Quantum Max Cut on a graph with 7 vertices and 12 edges

On 7 qubits, hᵢⱼ = (1 − SWAPᵢⱼ)/2 projects on a singlet. Bound the top eigenvalue λ of Σ hᵢⱼ over the 12 edges 1–2, 1–4, 1–7, 2–3, 2–5, 3–4, 3–6, 3–7, 4–5, 5–6, 5–7, 6–7.

Bounds are rounded outwards (lower ones down, upper ones up). Percentages come from the printed bounds, and the share of λ that the cut achieves is rounded down.

Any state's score bounds λ from below. A maximum cut, {1,3,5} | {2,4,6,7}, misses 6–7, and scores 11/2 as a product state. Singlets on the matching 1–7, 2–5, 3–6 leave 1/4 on the other edges, and score 3 + 9/4 = 5.25.

From above, a star of d edges has Σh ≤ (d+1)/2, so the positive parts of 2⟨h⟩ − 1 form a fractional matching. Its dual, yᵢ + yⱼ ≥ 1 with y = 1/2 on every vertex, gives λ ≤ (12 + 3.5)/2 = 7.75.

Squares of Hermitian operators are nonnegative, and expand by h² = h and {hᵢⱼ, hᵢₖ} = (hᵢⱼ + hᵢₖ − hⱼₖ)/2. Images are under the 4 symmetries generated by (3 5) and (2 4).
  (9 − 4(h₁₂ + h₁₄) − 5h₁₇)² = 81 − 38(h₁₂ + h₁₄) − 45h₁₇ − 8h₂₄ − 10(h₂₇ + h₄₇), weight 7
  (2 − (h₁₂ + h₂₃ + h₂₅))² = 4 − 2(h₁₂ + h₂₃ + h₂₅) − 0.5(h₁₃ + h₁₅ + h₃₅), weight 26, 2 images
  (6 − 3(h₂₃ + h₃₄) − 2(h₃₆ + h₃₇))² = 36 − 16.5(h₂₃ + h₃₄) − 12(h₃₆ + h₃₇) − 4.5h₂₄ − 3(h₂₆ + h₂₇ + h₄₆ + h₄₇) − 2h₆₇, weight 16, 2 images
  (3 − 2(h₃₆ + h₃₇ + h₆₇))² = 9 − 6(h₃₆ + h₃₇ + h₆₇), weight 21, 2 images
The weighted sum is ≥ 0, with constant 7×81 + 2×26×4 + 2×16×36 + 2×21×9 = 2305. Dropping non-edges, each coefficient of −h should reach 318:
  1–2, 1–4: 7×38 + 26×2 = 318
  1–7: 7×45 = 315, short by 3
  2–3, 2–5, 3–4, 4–5: 26×2 + 16×16.5 = 316, short by 2 each
  3–6, 5–6: 16×12 + 21×6 = 318
  3–7, 5–7: 16×12 + 21×6 = 318
  6–7: 2×16×2 + 2×21×6 = 316, short by 2
Since h ≤ 1, λ ≤ (2305 + 13)/318 < 7.2894.

Diagonalization certifies 6.98390 ≤ λ ≤ 6.98391. Measured from the lower end, the stars are 11% off and these squares 4.4%. At level k of a hierarchy, a semidefinite program finds the best sum of squares of degree-k polynomials in Paulis or swaps:
  Pauli level 1 (12 moments): λ ≤ 10.5001, 50% off
  swap level 1 (53 moments): λ ≤ 6.9941, 0.15% off
  Pauli level 2 (53 moments): λ ≤ 6.98432, 0.0060% off
  swap level 2 (89 moments, 0.4 s): λ ≤ 6.98391, <0.001% off

Uncertified ⟨h⟩ at swap level 1 (in brackets, the top eigenstate), for one edge of each symmetry class: 0.65 (0.64) on 1–2, 0.69 (0.71) on 1–7, 0.64 (0.63) on 2–3, 0.56 (0.60) on 3–6, 0.58 (0.62) on 3–7, 0.15 (0.06) on 6–7. The relaxation puts 7.569 on the 21 pairs within {1…7}, where a total spin ≥ 1/2 allows (7 − 1)(7 + 3)/8 = 7.5. That constraint alone gives 6.9853, closing 86% of the gap.

Total spin 7/2 scores 0. For each lower total spin S, the top eigenvalue, and its bound from swap level 1 with ⟨hS²⟩ = S(S+1)⟨h⟩ imposed:
  S = 5/2, irrep [6,1], dimension 7 − 1 = 6: x/2 ≈ 3.321, where x⁴ − 17x³ + 103x² − 263x + 238 = 0; bound 3.321
  S = 3/2, irrep [5,2], dimension 21 − 7 = 14: 5.642; bound 5.646
  S = 1/2, irrep [4,3], dimension 35 − 21 = 14: 6.984; bound 6.985
Only S = 1/2 has a bound reaching λ.

By the printed squares alone, the cut achieves 5.5/7.2894 ≥ 75.4% of λ. With an integral matching the star formula would read (12 + 3)/2 = 7.5, and the squares prove that too.